Laser alignment of 1,3-cyclobutanedione at 100 GW/cm²

Treat 1,3-cyclobutanedione (SMILES O=C1CC(=O)C1) as a rigid rotor with polarizabilities 9.31, 7.95 and 5.55 Å³ along its principal axes of inertia a, b and c (B3LYP/def2-SVPD), in a linearly polarized, nonresonant laser. With no angular momentum about the polarization, a state is a function of the polarization's direction n = (x, y, z) in that frame. In GHz, with L = −i n×∇ on the unit sphere, rounded rotational constants, a coupling of 0.3163 per Å³·GW/cm² and an isotropic shift dropped,

H = 11 L_x² + 2.61 L_y² + 2.17 L_z² − 119x² − 76y².

Ignoring nuclear spin, bound the ground level E, the distance δ to the lowest level that is odd under n → −n, and the alignment ⟨x²⟩. All claims are about this model, not about experiment.

Bounds, including derived ones, are rounded outwards (lower ones down, upper ones up). Percentages come from the printed numbers.

Write X = x², Y = y² and Z = z², so that X + Y + Z = 1. Since ‖(iL_x − w·yz)ψ‖² ≥ 0, L_x² ≥ w(Z − Y) − w²YZ for any real w, and cyclically for the other axes. The choices w = (−1.44, 5.8, −4.37) give

11 L_x² ≥ −15.84(Z − Y) − 22.8096YZ,
2.61 L_y² ≥ 15.138(X − Z) − 87.8004ZX,
2.17 L_z² ≥ −9.4829(Y − X) − 41.440273XY,

so H ≥ U ≈ −94.379X − 69.643Y − 30.978Z − 22.81YZ − 87.8ZX − 41.44XY. A quadratic on a triangle is lowest at a corner, or at a stationary point of an edge or of the inside. The corners give −94.379, −69.643 and −30.978, and the stationary points −96.074 at (0.861, 0, 0.139), −96.062 at (0.798, 0.202, 0) and −96.174 at (0.82, 0.104, 0.076). Hence E ≥ −96.18, where the potential alone gives −119.

The table shows what each square is worth, with the other w's optimized again. If the w's add to zero, U is the local energy of the exponential of a quadratic form, as in Barta's method. Slack is the distance to the best upper bound below, −94.048353461, relative to the zero-point energy 25.0.

choice | bound | slack
all three free | −96.18 | 8.5%
sum zero: (−1.44, 5.8, −4.36) | −96.18 | 8.5%
without 11 L_x² | −96.81 | 11%
without 2.61 L_y² | −106.3 | 49%
without 2.17 L_z² | −101.53 | 30%

Here the third free parameter gains almost nothing over Barta's form.

From above, |x|⁴ has ⟨x²⟩ = 9/11 and energy 4.78·16/7 − 119·9/11 − 76/11, so E ≤ −93.34, too high by 2.8% of the zero-point energy. To converge, keep the spherical harmonics of one parity up to degree J (Ritz's upper bound), and among the rest replace the potential by −119. That lowers H and leaves only degree J + 2 coupled, while higher degrees lie above 2.17(J + 4)(J + 5) − 119.

J (even, odd) | E | odd level | δ | time
0, 1 | [−118, −65] | [−109, −81] | [−44, 37] | 10 ms
2, 3 | [−99.6, −89.9] | [−95.2, −92.8] | [−6, 7] | 10 ms
4, 5 | [−94.21, −93.78] | [−94.036, −93.970] | [−0.26, 0.24] | 20 ms
6, 7 | [−94.0503, −94.0421] | [−94.01655, −94.01567] | [0.0255, 0.0347] | 20 ms
8, 9 | [−94.048367, −94.048289] | [−94.0163716, −94.0163656] | [0.031917, 0.032002] | 20 ms
10, 11 | [−94.04835352, −94.04835313] | [−94.016370699, −94.016370674] | [0.0319824, 0.0319829] | 40 ms
12, 13 | [−94.048353466, −94.048353461] | [−94.016370697, −94.016370693] | [0.0319827, 0.0319828] | 60 ms

This passes the three squares at J = 4. Without the laser δ would be 4.78, so it is now 0.0067 of that. E is concave in the coefficient 119 of −x², with slope −⟨x²⟩. It is at least −93.2305 at 118 and −94.8677 at 120, and at most −94.0483 midway. So (−93.2305 + 94.0483)/1 ≤ ⟨x²⟩ ≤ (−94.0483 + 94.8677)/1, and the a axis of 1,3-cyclobutanedione has 0.8178 ≤ ⟨x²⟩ ≤ 0.8194. The last Ritz state has means (0.819, 0.102, 0.079) for (X, Y, Z), uncertified.

Gaps and ratios use the printed bounds unless stated. Intermediate decimals and uncertified values are each rounded from full precision.